Building Bazley's bound for ¹A₁, ³B₂ and ³A₁ in H₅³⁺ (fan of three triangles, R = 2 bohr)

Two electrons move in the continuum around fixed nuclei: H(2), H(3), H(4) and H(5) follow each other at steps of 60° on a circle of radius R about H(1), where R = 2. In atomic units Ĥ = h₁ + h₂ + 1/r₁₂, with h = −∇²/2 − 1/r_H(1) − 1/r_H(2) − 1/r_H(3) − 1/r_H(4) − 1/r_H(5). Energies omit the nuclear repulsion, 7·1/2 + 2·1/3.464 + 1/4 ≈ 4.327. The point group is C2v, with H(1) at (0, 0, −0.69), H(2) at (0, 2.00, −0.69) and H(3) at (0, 1.00, 1.04) and the others placed by symmetry. In each of the sectors ¹A₁ (totally symmetric), ³B₂ (transforming like y) and ³A₁, the levels are E₀ ≤ E₁ ≤ …, with each multiplet counted once. Which configurations carry the lower bound on E₀?

Bounds are rounded outwards (lower ones down, upper ones up). Gaps and percentages come from the printed numbers.

The states of h below −0.59 are counted by the eigenvalues above 1 of its Birman–Schwinger kernel. Expanding that in 1425 Sturmians, with a bound on the rest, shows that eigenvalue number 29 is at most 0.973, so there are only 28: 12×a₁ + 7×b₂ + 6×b₁ + 3×a₂. Gaussian orbitals |i⟩ approximate those, and 3×a₁ + b₂ + a₂ + b₁ more, marked °, allow for correlation. Bounds on their residuals prove h ≥ Σ eᵢ|i⟩⟨i| − 0.59(1 − P), where P projects on all 34. These are the main ones used below, with their radius about the centre of charge, their mean inverse distance from each kind of centre (which shows where they sit) and their e:

orbital | √⟨r²⟩ | ⟨1/r_H(1)⟩ | ⟨1/r_H(2)⟩ | ⟨1/r_H(3)⟩ | e
1a₁ | 1.46 | 0.92 | 0.50 | 0.70 | −2.6395
1b₂ | 2.02 | 0.54 | 0.63 | 0.62 | −2.1237
2a₁ | 1.87 | 0.76 | 0.45 | 0.69 | −1.9738
3a₁ | 2.41 | 0.68 | 0.67 | 0.43 | −1.6323
1b₁ | 2.2 | 0.54 | 0.39 | 0.47 | −1.5562
2b₂ | 2.4 | 0.46 | 0.54 | 0.67 | −1.5298
4a₁ | 2.9 | 0.45 | 0.36 | 0.39 | −1.2312
3b₂ | 3.6 | 0.37 | 0.36 | 0.36 | −1.0562
6a₁ | 3.7 | 0.42 | 0.29 | 0.37 | −1.0116
8a₁ | 4.5 | 0.33 | 0.31 | 0.28 | −0.8286
7b₂ | 6.0 | 0.24 | 0.23 | 0.23 | −0.6328
14a₁° | 3.9 | 0.58 | 0.35 | 0.42 | −0.3709

Without repulsion a configuration has its bare energy, the sum of its e. A state with an electron outside P is only known to lie above −2.6395 − 0.59 = −3.2295, a ceiling on every bound from these orbitals. Bazley's projection restores part of the repulsion: by Cauchy–Schwarz, 1/r₁₂ is at least the operator that is (Q r₁₂ Q)⁻¹ on a set Q of configurations and 0 elsewhere, so that replacement lowers every level. A bound is set either by an eigenvalue of the matrix inside Q or by something left outside. Q starts from the lowest configuration. Each later step adds the lowest one outside if that holds the bound down, and otherwise the one that gains most at that step. The first few give a certificate: with their bare energies D on a diagonal and a rounded matrix M ≥ Q r₁₂ Q, completing squares in D + M⁻¹ − x leaves as many negative ones as there are eigenvalues below x. That is done with the exact M⁻¹ and shown rounded, without terms under 0.0005, and rounding M and x can leave it a little below the table's row for the same configurations. The conclusions use each table's last row, and not these short certificates.

¹A₁ has 15·16/2 (a₁⊗a₁) + 8·9/2 (b₂⊗b₂) + 7·8/2 (b₁⊗b₁) + 4·5/2 (a₂⊗a₂) = 194 configurations. From above, 256 correlated Gaussians give −4.6688, which leaves 0.6102 to recover from bare (1a₁)².

added to Q | its bare energy | bound set by | E₀ ≥ | recovered
(1a₁)² | −2.6395 − 2.6395 = −5.2790 | Q's matrix | −4.7476 | 87.1%
1a₁ 3a₁ | −2.6395 − 1.6323 = −4.2718 | Q's matrix | −4.7360 | 89.0%
(2a₁)² | −1.9738 − 1.9738 = −3.9476 | Q's matrix | −4.7271 | 90.4%
(1b₂)² | −2.1237 − 2.1237 = −4.2474 | Q's matrix | −4.7194 | 91.7%
1a₁ 4a₁ | −2.6395 − 1.2312 = −3.8707 | Q's matrix | −4.7136 | 92.7%
(1b₁)² | −1.5562 − 1.5562 = −3.1124 | Q's matrix | −4.7111 | 93.1%
1a₁ 14a₁° | −2.6395 − 0.3709 = −3.0104 | Q's matrix | −4.7093 | 93.4%
all 194 |  | Q's matrix | −4.6913 | 96.3%

For the first three, with x = −4.729:

rows of M | rows of M⁻¹, to four decimals | diagonal of D + M⁻¹ − x
1.883  −0.433  −0.333 | 0.5673  0.0971  0.0785 | 0.0173
−0.433  2.524  0.007 | 0.0971  0.4128  0.0123 | 0.8700
−0.333  0.007  2.399 | 0.0785  0.0123  0.4277 | 1.2091

The quadratic form is about 1.209(v₃ + 0.065v₁ + 0.010v₂)² + 0.870(v₂ + 0.111v₁)² + 0.0015v₁². Outside Q nothing is below 1a₁ 2a₁ at −4.6133, so E₀ ≥ −4.729, against the table's −4.7271.

³B₂ has 15·8 (a₁⊗b₂) + 7·4 (b₁⊗a₂) = 148 configurations. From above, 256 correlated Gaussians give −4.3577, which leaves 0.4055 to recover from bare 1a₁ 1b₂.

added to Q | its bare energy | bound set by | E₀ ≥ | recovered
1a₁ 1b₂ | −2.6395 − 2.1237 = −4.7632 | Q's matrix | −4.3928 | 91.3%
1b₂ 3a₁ | −2.1237 − 1.6323 = −3.7560 | Q's matrix | −4.3801 | 94.5%
1a₁ 3b₂ | −2.6395 − 1.0562 = −3.6957 | Q's matrix | −4.3769 | 95.3%
2a₁ 2b₂ | −1.9738 − 1.5298 = −3.5036 | Q's matrix | −4.3747 | 95.8%
3a₁ 3b₂ | −1.6323 − 1.0562 = −2.6885 | Q's matrix | −4.3734 | 96.1%
1b₂ 8a₁ | −2.1237 − 0.8286 = −2.9523 | Q's matrix | −4.3727 | 96.3%
1a₁ 7b₂ | −2.6395 − 0.6328 = −3.2723 | Q's matrix | −4.3720 | 96.5%
all 148 |  | Q's matrix | −4.3657 | 98.0%

For the first three, with x = −4.379:

rows of M | rows of M⁻¹, to four decimals | diagonal of D + M⁻¹ − x
2.71  −0.67  −0.37 | 0.3919  0.0738  0.0342 | 0.0077
−0.67  3.43  0.28 | 0.0738  0.3073  −0.0161 | 0.9303
−0.37  0.28  3.64 | 0.0342  −0.0161  0.2794 | 0.9627

The quadratic form is about 0.963(v₃ + 0.035v₁ − 0.017v₂)² + 0.930(v₂ + 0.080v₁)² + 0.0006v₁². Outside Q nothing is below 1a₁ 2b₂ at −4.1693, so E₀ ≥ −4.379, against the table's −4.3769.

³A₁ has 15·14/2 (a₁⊗a₁) + 8·7/2 (b₂⊗b₂) + 7·6/2 (b₁⊗b₁) + 4·3/2 (a₂⊗a₂) = 160 configurations. From above, 256 correlated Gaussians give −4.1768, which leaves 0.4365 to recover from bare 1a₁ 2a₁.

added to Q | its bare energy | bound set by | E₀ ≥ | recovered
1a₁ 2a₁ | −2.6395 − 1.9738 = −4.6133 | 1a₁ 3a₁ | −4.2718 | 78.2%
1a₁ 3a₁ | −2.6395 − 1.6323 = −4.2718 | Q's matrix | −4.2155 | 91.1%
2a₁ 4a₁ | −1.9738 − 1.2312 = −3.2050 | Q's matrix | −4.2083 | 92.8%
1b₂ 2b₂ | −2.1237 − 1.5298 = −3.6535 | Q's matrix | −4.2044 | 93.7%
1a₁ 6a₁ | −2.6395 − 1.0116 = −3.6511 | Q's matrix | −4.2010 | 94.5%
2a₁ 3a₁ | −1.9738 − 1.6323 = −3.6061 | Q's matrix | −4.1989 | 94.9%
2a₁ 14a₁° | −1.9738 − 0.3709 = −2.3447 | Q's matrix | −4.1974 | 95.3%
all 160 |  | Q's matrix | −4.1878 | 97.5%

For the first three, with x = −4.21:

rows of M | rows of M⁻¹, to four decimals | diagonal of D + M⁻¹ − x
2.52  −0.11  −0.45 | 0.4070  0.0171  0.0526 | 0.0037
−0.11  2.68  −0.02 | 0.0171  0.3739  0.0043 | 0.3121
−0.45  −0.02  3.49 | 0.0526  0.0043  0.2933 | 1.2983

The quadratic form is about 1.298(v₃ + 0.040v₁ + 0.003v₂)² + 0.312(v₂ + 0.054v₁)² + 0.0006v₁². Outside Q nothing is below 1a₁ 4a₁ at −3.8707, so E₀ ≥ −4.21, against the table's −4.2083.

Taking out of the full Q every configuration with an orbital of one symmetry lowers the bounds by:

orbitals | ¹A₁ | ³B₂ | ³A₁
a₁ | 0.5877 (to bare (1a₁)²) | 0.3975 (to bare 1a₁ 1b₂) | 0.4255 (to bare 1a₁ 2a₁)
b₂ | 0.0134 | 0.3975 (to bare 1a₁ 1b₂) | 0.0044
b₁ | 0.0040 | 0.0011 | 0.0013
a₂ | 0.0005 | 0.0011 | under 0.0001

The full bounds took 38 s. In the vector that attains each (uncertified), the slack comes from the projected repulsion and from replacing h by e. Those two parts reach from the unrounded bound up to that vector's own true energy, and so need not add up to the gap to the Gaussians' upper bound. That gap is also given relative to the ionization energy (the ion's ground energy, from a separate trial function, less this level's upper bound: −2.638 + 4.668 = 2.030 for ¹A₁, −2.638 + 4.357 = 1.719 for ³B₂, −2.638 + 4.176 = 1.538 for ³A₁).

sector | leading weights | true − projected repulsion | ⟨h₁ + h₂⟩ − bare | gap
¹A₁ | (1a₁)² 0.960, 1a₁ 3a₁ 0.015, (1b₂)² 0.012 | 0.5678 − 0.5412 = 0.0266 | 0.0033 | 0.0225 (1.1%)
³B₂ | 1a₁ 1b₂ 0.986, 1b₂ 3a₁ 0.0085, 1a₁ 3b₂ 0.0020 | 0.3892 − 0.3830 = 0.0062 | 0.0031 | 0.0080 (0.47%)
³A₁ | 1a₁ 2a₁ 0.985, 1a₁ 6a₁ 0.0030, 1a₁ 3a₁ 0.0030 | 0.4203 − 0.4110 = 0.0093 | 0.0036 | 0.0110 (0.72%)